Finite-size gap criteria for an AKLT chain with biaxial anisotropy

On an infinite chain with the Cartesian spin-1 states |x⟩, |y⟩, |z⟩, Ω has amplitudes ⋯A(s₁)A(s₂)⋯, where
A(x) = [[0,2], [2,0]]
A(y) = [[0,3], [−3,0]]
A(z) = [[6,0], [0,−6]]
In H = Σhᵢ, each h projects 2 adjacent sites on the kernel of their density matrix in Ω. Bound the bulk gap Δ.

All bounds are rounded outwards (lower ones down, upper ones up). The percentage width comes from the printed bounds, as does the factor after “at least”, which is rounded down.

The entries of A(s₁)A(s₂) give the 2-site states that occur in Ω:
(1,1): 4|xx⟩ − 6|xy⟩ + 6|yx⟩ − 9|yy⟩ + 36|zz⟩
(1,2): −12|xz⟩ − 18|yz⟩ + 12|zx⟩ + 18|zy⟩
(2,1): 12|xz⟩ − 18|yz⟩ − 12|zx⟩ + 18|zy⟩
(2,2): 4|xx⟩ + 6|xy⟩ − 6|yx⟩ − 9|yy⟩ + 36|zz⟩
They span 4 of 9 dimensions. Products of length 2 span all 2×2 matrices and 3 sites have exactly 4 zero-energy states. So on any longer stretch those differ only by their end indices, and Ω is the infinite chain's only one. The range of h is the orthogonal complement, spanned by these vectors:
4|yy⟩ + |zz⟩; 9|xx⟩ − |zz⟩
|xy⟩ + |yx⟩
|xz⟩ + |zx⟩
|yz⟩ + |zy⟩

H² is H plus anticommutators, and only those of overlapping terms can be negative. Projectors obey {h₁,h₂} ≥ −c(h₁ + h₂), where c² is the largest eigenvalue x < 1 of h₁h₂. Its distinct blocks with such an x above 0:
On the 7 states connected to |xxx⟩ h₁ and h₂ have ranks 4 and 4; (7761796x − 1852321)(4x − 1)(x − 1)² = 0; x = 1/4
On the 7 states connected to |xxy⟩ h₁ and h₂ have ranks 4 and 4; (7761796x − 1515361)(4x − 1)(x − 1)² = 0; x = 1/4
On the 7 states connected to |xxz⟩ h₁ and h₂ have ranks 4 and 4; (7761796x − 1437601)(4x − 1)(x − 1)² = 0; x = 1/4
On the 6 states connected to |xyz⟩ h₁ and h₂ have ranks 3 and 3; (4x − 1)²(x − 1) = 0; x = 1/4
So c ≤ 1/2: H² ≥ (1 − 2c)H just fails.

Finite-size criteria. Let εₘ be the least nonzero level of m consecutive terms. Here ε₆ ≥ 0.1117, so for weights wⱼ the translates of (Σwⱼhⱼ)² sum to at least ε₆(Σwⱼ)²H/6, by Cauchy–Schwarz. That sum counts the products of terms n apart with weight qₙ = Σwⱼwⱼ₊ₙ. Compared with q₁H², it lacks only products of commuting terms, which are ≥ 0, and h² = h bounds its excess.
Knabe's flat weights: w = (1, 1, 1, 1, 1, 1), q = (6, 5, 4, 3, 2, 1), so 5H² + H ≥ (6²/6)·0.1117H, which is empty unless ε₆ > 1/6.
Gosset and Mozgunov's j(m + 1 − j): w = (3, 5, 6, 6, 5, 3), q = (140, 126, 96, 61, 30, 9), so 126H² + 14H ≥ (28²/6)·0.1117H, and Δ ≥ 0.00472.

The transfer map E(X) = ΣA(s)XA(s)ᵀ is [[36,13], [13,36]] on X₁₁,X₂₂ and [[−36,−5], [−5,−36]] on X₁₂,X₂₁. From (x + 41)(x + 31)(x − 23)(x − 49) = 0 its top eigenvalue is λ = 49, with left eigenvector L = diag(1, 1) and right R = diag(1, 1). The next in modulus is −41, so the correlation length is 5.61.

One site has density matrix [[4,0,0], [0,9,0], [0,0,36]]/49. A single mode Σₓe^(ikx)(Oₓ − ⟨O⟩)Ω is orthogonal to Ω, so Δ is at most its energy f/S, where f and S are the Fourier sums over all x of ⟨O₀†HOₓ⟩ and of the connected Cₓ = ⟨O₀†Oₓ⟩. Cₓ and S come from unrounded values. Leaving out each O that repeats a bound:
O | ⟨O⟩ | C₀, C₁, C₂ | f | k | S | Δ ≤
|x⟩⟨x| | 4/49 | 180/2401, 0, 0 | 0.08814 − 0.06179 cos k | 0 | 180/2401 | 0.352
|x⟩⟨y| | 0 | 9/49, −36/2401, −0.00704 | 663309/3344593 − (437643/3344593) cos k | 0 | 81/637 | 26/49
|x⟩⟨z| | 0 | 36/49, −144/2401, 0.0379 | 0.793 + 0.286 cos k | π | 52/49 | 0.478
|y⟩⟨y| | 9/49 | 360/2401, 0, 0 | 0.2135 − 0.08639 cos k | 0 | 360/2401 | 0.848
|y⟩⟨z| | 0 | 36/49, −324/2401, 0.113 | 0.854 + 0.226 cos k | π | 117/49 | 0.264
|z⟩⟨x| | 0 | 4/49, −144/2401, 0.0379 | 0.0300 − 0.0167 cos k | π | 20/49 | 0.115
|z⟩⟨y| | 0 | 9/49, −324/2401, 0.113 | 0.0675 − 0.0000511 cos k | π | 90/49 | 0.0368
|z⟩⟨z| | 36/49 | 468/2401, 0, 0 | 0.2701 − 0.1197 cos k | 0 | 468/2401 | 0.772
Optimizing a plane wave of one tensor B that replaces the A's on 1, 2, 3, 4, 5 sites (8, 24, 72, 216, 648 parameters, 2 s) gives Δ ≤ 0.0157, 0.0157, 0.0157, 0.0157, 0.0157 at k = π.

The lower bounds from each length follow, except Knabe's, which is never positive. A semidefinite program also finds a γ for which H² − γH splits into positive m-term pieces and positive distant products, so Δ ≥ γ.
m | largest matrix | εₘ ≥ | Gosset–Mozgunov | unknowns in the program | γ | seconds
2 | 7 | 1/2 | none | 6 | none | 0.01
3 | 21 | 0.2983 | none | 78 | 0.00809 | 0.05
4 | 61 | 0.2001 | 0.000119 | 780 | 0.0116 | 0.4
5 | 183 | 0.1453 | 0.00267 | 7260 | 0.0135 | 74
6 | 547 | 0.1117 | 0.00472 | – | not run | 0.9

So 0.0135 ≤ Δ ≤ 0.0157, a width of 14% of the upper bound. The level ε₆ exceeds Δ by a factor of at least 7.1.

Multiplying A(x) by t and rebuilding h gives these brackets, from γ on 4 terms and B on 4 sites:
t | correlation length | Δ
1/3 | 50.6 | 0.000143 to 0.000196
1/2 | 22.5 | 0.000726 to 0.000988
1 | 5.61 | 0.0116 to 0.0157
2 | 2.86 | 0.0524 to 0.0575
3 | 3.98 | 0.0305 to 0.0307